18 free fermions in a polyomino of 14 squares

· A B C · ·
· D E F G H
I J K L M ·
N · · · · ·

A to N are unit squares. Spinless fermions fill the lowest 18 levels λₙ of the continuum −∇² in their union, which has hard walls. Bound each level and the total energy. Which level is sin πx sin πy?

Bounds are rounded outwards (lower ones down, upper ones up). Gaps and percentages come from the printed bounds.

With area 14, the Li–Yau bound on the sum is 2π×18²/14 ≥ 145.4. Cutting the region into rectangles, and freeing each side that isn't entirely wall, lowers every level. A rectangle's levels are π² times the sum of (half-waves/length)² along x and y:

piece | size | hard on | levels/π²
ABCDEFJKL | 3×3 | bottom, top | 0 + (1/3)² = 1/9; (1/3)² + (1/3)² = 2/9; 0 + (2/3)² = 4/9; (1/3)² + (2/3)² = 5/9; (2/3)² + (1/3)² = 5/9; (2/3)² + (2/3)² = 8/9; 0 + 1 = 1; (1/3)² + 1 = 10/9; 1 + (1/3)² = 10/9; (2/3)² + 1 = 13/9; 1 + (2/3)² = 13/9; 0 + (4/3)² = 16/9; too high: (1/3)² + (4/3)² = 17/9
GM | 1×2 | bottom, top | 0 + (1/2)² = 1/4; 0 + 1 = 1; 1 + (1/2)² = 5/4; too high: 1 + 1 = 2
H | 1×1 | right, bottom, top | (1/2)² + 1 = 5/4; too high: (3/2)² + 1 = 13/4
IN | 1×2 | left, bottom, top | (1/2)² + (1/2)² = 1/2; (1/2)² + 1 = 5/4; too high: (1/2)² + (3/2)² = 5/2

Hard partitions raise every level:

piece | size | levels/π²
ABCDEFJKL | 3×3 | (1/3)² + (1/3)² = 2/9; (1/3)² + (2/3)² = 5/9; (2/3)² + (1/3)² = 5/9; (2/3)² + (2/3)² = 8/9; (1/3)² + 1 = 10/9; 1 + (1/3)² = 10/9; (2/3)² + 1 = 13/9; 1 + (2/3)² = 13/9; (1/3)² + (4/3)² = 17/9; (4/3)² + (1/3)² = 17/9; 1 + 1 = 2; (2/3)² + (4/3)² = 20/9; (4/3)² + (2/3)² = 20/9; too high: 1 + (4/3)² = 25/9
GM, IN | 1×2 | 1 + (1/2)² = 5/4; 1 + 1 = 2; too high: 1 + (3/2)² = 13/4
H | 1×1 | 1 + 1 = 2; too high: 1 + 2² = 5

Crouzeix–Raviart levels μₙ on triangles of diameter at most h give 1/λₙ ≤ 1/μₙ + (0.1893h)² (Liu). This proves λ₂₀ ≥ 24.1, which lets the Lehmann–Goerisch method turn 19 piecewise polynomial Ritz functions into lower bounds. Level by level, there are four lower bounds and two upper ones:

n | ≥ cut | ≥ enclosing 6×4 box | ≥ Liu | ≥ Lehmann | ≤ Ritz | ≤ partitioned
1 | 1.09 | 0.89 | 1.91 | 1.9257 | 1.9258 | 2.20
2 | 2.19 | 1.71 | 3.94 | 3.9762 | 3.9763 | 5.49
3 | 2.46 | 2.74 | 5.24 | 5.2815 | 5.2816 | 5.49
4 | 4.38 | 3.08 | 6.53 | 6.5916 | 6.5917 | 8.78
5 | 4.93 | 3.56 | 7.89 | 8.0090 | 8.0091 | 10.97
6 | 5.48 | 4.93 | 9.47 | 9.6215 | 9.6216 | 10.97
7 | 5.48 | 5.00 | 10.38 | 10.4943 | 10.4945 | 12.34
8 | 8.77 | 5.82 | 10.77 | 10.9070 | 10.9071 | 12.34
9 | 9.86 | 6.64 | 11.59 | 11.7242 | 11.7243 | 14.26
10 | 9.86 | 6.85 | 13.41 | 13.5826 | 13.5828 | 14.26
11 | 10.96 | 7.47 | 13.75 | 13.9688 | 13.9690 | 18.65
12 | 10.96 | 8.01 | 15.12 | 15.3473 | 15.3475 | 18.65
13 | 12.33 | 9.32 | 16.60 | 16.8760 | 16.8762 | 19.74
14 | 12.33 | 9.93 | 17.63 | 17.9133 | 17.9138 | 19.74
15 | 12.33 | 10.14 | 18.31 | 18.5690 | 18.5703 | 19.74
16 | 14.25 | 10.48 | 19.35 | 19.7391 | 19.7393 | 19.74
17 | 14.25 | 10.96 | 20.17 | 20.5769 | 20.5788 | 21.94
18 | 17.54 | 12.33 | 20.91 | 21.2992 | 21.3019 | 21.94

Below, bracketing sums the cut and partitioned columns, and the finer Liu row and the last row sum theirs. The other rows are separate runs. Rows with a polynomial degree use Lehmann–Goerisch and Ritz, on meshes that are plain or graded towards the re-entrant corners. Liu's totals are compared with the last upper bound.

method | size | total ≥ | total ≤ | gap/upper | time
bracketing | 4 and 4 pieces | 159 | 258 | 38% | –
Liu, h = 0.50 | 316 edges | 184.2 | – | 19% | 60 ms
Liu, h = 0.13 | 5296 edges | 222.9 | – | 1.6% | 0.8 s
degree 2 | 93 functions | no bound, as Ritz value 19 is 26.53 | 245.6 | – | 7 ms
degree 3 | 223 functions | 220.2 | 227.8 | 3.3% | 20 ms
degree 3, graded | 631 functions | 223.6 | 227.2 | 1.6% | 40 ms
degree 5, graded | 2971 functions | 226.4032 | 226.4116 | 0.0037% | 0.2 s

The function sin πx sin πy vanishes on every grid line, so 2π² = 19.739… is an exact level. Only the enclosure of λ₁₆ contains it, so it is that level, and simple. It has 14 nodal domains, where Courant's theorem allows 16.